Density-matrix bounds for isocyanoborane (H₂BNC) as B–N–C bends, (6e, 6o)

The model geometry is planar C2v, with these bond lengths in Å: B–N 1.43; C–N 1.18; each B–H 1.20. Angles: B–N–C 180°, H1–B–N 118°. From there the angle B–N–C is set to θ = 90°, 105°, 120°, 135°, 150°, 165° and 180°, the two arms turning rigidly in the molecular plane, so that the dihedral H1–B–N–C is 180°. At each point H is the Coulomb Hamiltonian of 6 electrons in the 6 natural orbitals of a ¹A′ CASSCF/cc-pVDZ solution, with 7 inner orbitals (7 a′) kept full. This finite model is defined by its integrals in double precision, and its lower bounds say nothing about the continuum.

Orbitals at 165° (Cs labels; main atomic weights; outer means beyond the valence shells):
1 (a′): on C; C 2s 63%, C 2p 35%
2 (a″): π(B–N, C–N); N 2p 68%, C 2p 26%
3 (a′): in-plane π(C–N); N 2p 64%, C 2p 33%
4 (a″): π*(C–N); C 2p 73%, N 2p 26%
5 (a′): in-plane π*(C–N); C 2p 64%, N 2p 32%
6 (a″): outer

E(θ) is H's lowest singlet eigenvalue, in millihartree (mEh) from −118.154 hartree. The correlation energy will mean its depth below the restricted Hartree–Fock solution of H that is reached from Φ, the closed-shell determinant of these orbitals with most weight in that state. How do the lower bounds hold up along this path, and do MP2 or coupled cluster fall below them?

Energy bounds are rounded outwards (lower ones down, upper ones up), and MP2, CCSD and CCSD(T) energies towards E. The bounds' gaps, and the percentages that follow, come from the printed numbers.

⟨H⟩ is linear in the one- and two-electron density matrices (the moments), so its minimum under conditions that every state obeys is a lower bound, here certified in interval arithmetic. The minimizing moments are called the optimum. With annihilators a, occupations n = a†a and their total N, ⟨B†B⟩ ≥ 0 for any linear combination B of monomials aa (D), a†a† (Q) or a†a (G). For aaa (T1) or a†aa (T2), the three-electron terms cancel in ⟨B†B + BB†⟩ ≥ 0. The moments are spin-invariant, and obey the sum rules ⟨X(N − 6)⟩ = ⟨XS_z⟩ = 0 for X = 1 or a†a.

Full CI gives the trial state Ψ (¹A′), which is numerically exact, so the gaps below are the lower bounds' own slack.
θ | natural occupations | weight of Φ | correlation energy | E ≤
90° | 1.98 1.96 1.96 0.06 0.04 0.01 | 0.95 | 70.0 | −26.506
105° | 1.97 1.96 1.96 0.06 0.05 0.01 | 0.94 | 75.3 | −45.304
120° | 1.97 1.96 1.95 0.06 0.06 0.01 | 0.94 | 79.5 | −59.682
135° | 1.97 1.96 1.95 0.06 0.06 0.01 | 0.94 | 81.3 | −70.434
150° | 1.97 1.96 1.95 0.06 0.06 0.01 | 0.94 | 81.6 | −77.533
165° | 1.97 1.96 1.95 0.06 0.06 0.01 | 0.94 | 81.2 | −81.409
180° | 1.97 1.96 1.95 0.06 0.06 0.01 | 0.94 | 80.9 | −82.613

Lower bounds, with each gap as a share of the correlation energy:
θ | DQ | DQG | DQG+T1 | DQG+T1+T2
90° | −200.2 (248%) | −37.54 (16%) | −28.97 (3.5%) | −26.815 (0.44%)
105° | −221.0 (233%) | −54.08 (12%) | −47.91 (3.5%) | −45.580 (0.37%)
120° | −240.1 (227%) | −67.21 (9.5%) | −62.26 (3.2%) | −59.948 (0.33%)
135° | −252.8 (224%) | −77.00 (8.1%) | −72.93 (3.1%) | −70.691 (0.32%)
150° | −260.0 (224%) | −83.38 (7.2%) | −79.96 (3.0%) | −77.777 (0.30%)
165° | −263.3 (224%) | −86.79 (6.6%) | −83.79 (2.9%) | −81.639 (0.28%)
180° | −264.2 (224%) | −87.83 (6.4%) | −84.97 (2.9%) | −82.838 (0.28%)
mean seconds | 0.08 | 0.1 | 0.3 | 1.1

Next is the DQG optimum, uncertified. An eigenvalue is the least value of a condition's mean square over B with coefficients of norm 1 (– if above −10⁻⁵).
θ | DQG gap | largest difference from Ψ's occupations | T1 eigenvalue | T2 eigenvalue | gap closed by T1
90° | 11.034 | 0.0094 | −0.013 | −0.022 | 78%
105° | 8.776 | 0.0064 | −0.011 | −0.018 | 70%
120° | 7.528 | 0.0065 | −0.011 | −0.016 | 66%
135° | 6.566 | 0.0071 | −0.0099 | −0.014 | 62%
150° | 5.847 | 0.0078 | −0.0085 | −0.013 | 58%
165° | 5.381 | 0.0082 | −0.0074 | −0.012 | 56%
180° | 5.217 | 0.0083 | −0.0071 | −0.011 | 55%

At 90°, where the DQG gap is largest in mEh, Ψ has the leading weights |222000⟩ 0.949, |211110⟩ 0.014, |220200⟩ 0.011 (digits are occupations of that point's natural orbitals, in order). The DQG optimum violates T1, for example on orbitals 1 [on C], 2 [in-plane π(C–N)], 3 [π(B–N, C–N)], 4 [π*(C–N)] and 5 [in-plane π*(C–N)]. Take B₁ = a₃↓a₂↑a₁↑ and B₂ = a₅↑a₄↓a₁↑ (braces are anticommutators).
rounded mean of | Ψ | DQG
{B₁†, B₁} = n₁↑n₂↑n₃↓ + (1−n₁↑)(1−n₂↑)(1−n₃↓) = 1 − n₁↑ − n₂↑ − n₃↓ + n₁↑n₂↑ + n₁↑n₃↓ + n₂↑n₃↓ | 0.9546 | 0.9640
{B₂†, B₂} = n₁↑n₄↓n₅↑ + (1−n₁↑)(1−n₄↓)(1−n₅↑) | 0.0072 | 0.0017
{B₁†, B₂} = [n₁↑ + (1−n₁↑)]a†₂↑a†₃↓a₅↑a₄↓ = a†₂↑a†₃↓a₅↑a₄↓ | 0.0662 | 0.0721
In the last column the cross term's size exceeds the Cauchy–Schwarz limit √(0.9640×0.0017) = 0.0405. For B = B₁ − 9B₂, ⟨B†B + BB†⟩ = 0.9640 + 81×0.0017 − 18×0.0721 = −0.1961, against 0.3462 in Ψ. Alone, this 2×2 block gives E ≥ −37.19, closing 3.2% of the gap.

That optimum also violates T2, for example on orbitals 1 [on C], 3 [π(B–N, C–N)] and 5 [in-plane π*(C–N)]. Take B₁ = a†₃↑a₅↑a₁↑ and B₂ = a†₃↓a₅↓a₁↑.
rounded mean of | Ψ | DQG
{B₁†, B₁} = n₁↑(1−n₃↑)n₅↑ + (1−n₁↑)n₃↑(1−n₅↑) = n₃↑ − n₁↑n₃↑ + n₁↑n₅↑ − n₃↑n₅↑ | 0.012 | 0.000
{B₂†, B₂} = n₁↑(1−n₃↓)n₅↓ + (1−n₁↑)n₃↓(1−n₅↓) | 0.013 | −0.001
{B₁†, B₂} = −[n₁↑ + (1−n₁↑)]a†₃↓a†₅↑a₅↓a₃↑ = −a†₃↓a†₅↑a₅↓a₃↑ | −0.002 | −0.004
The last column's −0.001 for B₂ is already impossible, and the cross term makes it worse. For B = B₁ + B₂, ⟨B†B + BB†⟩ = 0.000 − 0.001 − 2×0.004 = −0.009, against 0.021 in Ψ. Alone, this 2×2 block gives E ≥ −37.42, closing 1.1% of the gap.

At 165°, Ψ has the leading weights |222000⟩ 0.938, |211110⟩ 0.018, |220020⟩ 0.015. The DQG optimum violates T1, for example on orbitals 1 [on C], 3 [in-plane π(C–N)] and 5 [in-plane π*(C–N)]. Take B₁ = a₅↑a₁↓a₁↑ and B₂ = a₅↑a₃↓a₃↑.
rounded mean of | Ψ | DQG
{B₁†, B₁} = n₁↑n₁↓n₅↑ + (1−n₁↑)(1−n₁↓)(1−n₅↑) = 1 − n₁↑ − n₁↓ − n₅↑ + n₁↑n₁↓ + n₁↑n₅↑ + n₁↓n₅↑ | 0.0385 | 0.0316
{B₂†, B₂} = n₃↑n₃↓n₅↑ + (1−n₃↑)(1−n₃↓)(1−n₅↑) | 0.0034 | 0.0003
{B₁†, B₂} = [n₅↑ + (1−n₅↑)]a†₁↑a†₁↓a₃↓a₃↑ = a†₁↑a†₁↓a₃↓a₃↑ | 0.0073 | 0.0100
In the last column the cross term's size exceeds the Cauchy–Schwarz limit √(0.0316×0.0003) = 0.0031. For B = B₁ − 3B₂, ⟨B†B + BB†⟩ = 0.0316 + 9×0.0003 − 6×0.0100 = −0.0257, against 0.0253 in Ψ. Alone, this 2×2 block gives E ≥ −86.66, closing 2.4% of the gap.

That optimum also violates T2, for example on orbitals 3 [in-plane π(C–N)], 4 [π*(C–N)] and 5 [in-plane π*(C–N)]. For B = a†₄↓a₅↑a₃↑, {B†, B} = n₃↑(1−n₄↓)n₅↑ + (1−n₃↑)n₄↓(1−n₅↑) = n₄↓ − n₃↑n₄↓ + n₃↑n₅↑ − n₄↓n₅↑ has the mean 0.003 in Ψ, but −0.003 in that optimum. Alone, this inequality gives E ≥ −86.67, closing 2.2% of the gap.

At 180°, Ψ has the leading weights |222000⟩ 0.938, |211110⟩ 0.019, |220020⟩ 0.015. The DQG optimum violates T1, for example on orbitals 1 [on C], 3 [in-plane π(C–N)] and 5 [in-plane π*(C–N)]. Take B₁ = a₅↑a₁↓a₁↑ and B₂ = a₅↑a₃↓a₃↑.
rounded mean of | Ψ | DQG
{B₁†, B₁} = n₁↑n₁↓n₅↑ + (1−n₁↑)(1−n₁↓)(1−n₅↑) = 1 − n₁↑ − n₁↓ − n₅↑ + n₁↑n₁↓ + n₁↑n₅↑ + n₁↓n₅↑ | 0.0385 | 0.0323
{B₂†, B₂} = n₃↑n₃↓n₅↑ + (1−n₃↑)(1−n₃↓)(1−n₅↑) | 0.0033 | 0.0001
{B₁†, B₂} = [n₅↑ + (1−n₅↑)]a†₁↑a†₁↓a₃↓a₃↑ = a†₁↑a†₁↓a₃↓a₃↑ | 0.0072 | 0.0098
In the last column the cross term's size exceeds the Cauchy–Schwarz limit √(0.0323×0.0001) = 0.0018. For B = B₁ − 3B₂, ⟨B†B + BB†⟩ = 0.0323 + 9×0.0001 − 6×0.0098 = −0.0256, against 0.0250 in Ψ. Alone, this 2×2 block gives E ≥ −87.67, closing 3.1% of the gap.

MP2, CCSD (iterated from the CISD amplitudes) and CCSD(T) are floating-point values for the same H, on the restricted Hartree–Fock solution that Φ relaxes to.
θ | HOMO–LUMO gap (hartree) | MP2 | CCSD | CCSD(T)
90° | 0.81 | −10.0 | −24.72 | −26.02
105° | 0.80 | −27.4 | −42.9 | −44.69
120° | 0.79 | −41.3 | −57.1 | −59.01
135° | 0.78 | −52.0 | −67.9 | −69.76
150° | 0.78 | −59.2 | −75.1 | −76.86
165° | 0.78 | −63.2 | −79.0 | −80.74
180° | 0.78 | −64.5 | −80.3 | −81.94
All the values shown lie above the upper bounds, and so above E.

One point's lower bound and another's upper bound enclose E(90°) − E(180°), which the trial energies put at 56.107.
conditions | at least | at most | width over that
DQG | −37.54 − (−82.613) = 45.073 | −26.506 − (−87.83) = 61.324 | 29%
DQG+T1 | −28.97 − (−82.613) = 53.643 | −26.506 − (−84.97) = 58.464 | 8.6%
DQG+T1+T2 | −26.815 − (−82.613) = 55.798 | −26.506 − (−82.838) = 56.332 | 0.95%
DQG+T1+T2 proves that 180° is the lowest of these points in this orbital space, whereas DQG+T1 cannot rule out 165°.